Barta's bound for the XY model on a 9-site fragment of the face-centred cubic lattice

For 9 spins 1/2, H = Σ (−SᵢˣSⱼˣ − SᵢʸSⱼʸ) over 14 bonds: 1–2, 1–5, 1–6, 2–5, 2–6, 3–4, 4–5, 4–8, 4–9, 5–6, 5–8, 5–9, 6–7, 8–9. Bound the lowest energy E with total Sᶻ = 1/2, and the step from E to the lowest energy with Sᶻ = 3/2.

Bounds are rounded outwards (lower ones down, upper ones up) unless marked “about”, and the stars' minima are rounded down. Errors and the step's range come from the printed bounds.

Every exchange element is −1/2, though the graph has odd loops, so E ≥ min Hψ/ψ for any ψ > 0 on the 126 configurations with 4 spins down. If a counts antiparallel bonds, ψ = 1 has Hψ/ψ = −0.5a. As a is at most 10 and averages 14×2×4×5/(9×8) = 70/9, −5 ≤ E ≤ −3.888.

Take ψ = tᵃ with t = 1.21. Exchanging an antiparallel bond's spins adds −½t^(the change in a) to the diagonal energy. The worst configuration at each a:
a | configurations | down spins of the worst | Hψ/ψ
10 | 8 | {1,4,6,8} | −½(2 + 6t⁻¹ + 2t⁻²) ≥ −4.163
9 | 32 | {1,4,5,6} | −½(3t + 1 + 5t⁻¹) ≥ −4.382
8 | 43 | {1,4,5,8} | −½(t² + 3t + 2 + 2t⁻¹) ≥ −4.374
7 | 26 | {1,2,5,8} | −½(t² + 4t + 2) ≥ −4.153
6 | 7 | {1,2,3,7} | −½(3t³ + 3t⁻¹) ≥ −3.898
5 | 6 | {1,2,3,6} | −½(3t³ + t² + t) ≥ −3.995
4 | 2 | {1,2,5,6} | −½(t⁴ + 3t³) ≥ −3.730
3 | 2 | {1,2,6,7} | −½(t⁴ + 2t³) ≥ −2.844
So E ≥ −4.382. Raising t worsens the row a = 8, and lowering it a = 9. Numerically, those values of a hold 33% and 38% of the true state's weight.

For comparison, a star of d bonds with Sᶻ = m has its lowest level at −Δ/4 − ½√((d+1)²/4 + (Δ² − 1)m²) if |m| ≤ (d − 1)/2, where Δ = 0 is the zz coupling. Its polarized states, at Δd/4, lie higher. H is half the sum of the stars of 1, 3, 4 and 6 bonds around every site, with the minima −2/4, −4/4, −½√(2.5² − 1×0.5²) and −½√(3.5² − 1×0.5²), so E ≥ ½(−2×0.5 − 4×1 − 2×1.225 − 1.733) = −4.5915.

The eigenvector certifies −4.11541 ≤ E ≤ −4.11540. Barta's and Rayleigh's bounds, each optimized, with parameters counted after symmetry and errors relative to that upper end:
  tᵃ (1 parameter): −4.381 (6.5%) and −4.082 (0.81%)
  a factor per bond and site (8 parameters): −4.212 (2.3%) and −4.103 (0.30%)
  + pairs at distance 2 (12 parameters): −4.141 (0.62%) and −4.11522 (0.0044%)
  + all pairs (12 parameters): −4.141 (0.62%) and −4.11522 (0.0044%)
Rayleigh's best t is about 1.254, and at its unrounded value Barta's bound is about −4.46.

With 3 spins down, such functions give [−3.831, −3.8185]. So by them alone the step lies between −3.831 + 4.11522 = 0.28422 and −3.8185 + 4.141 = 0.3225. That sector's eigenvector certifies [−3.81859, −3.81858], and the two eigenvectors narrow the difference to [0.29681, 0.29683].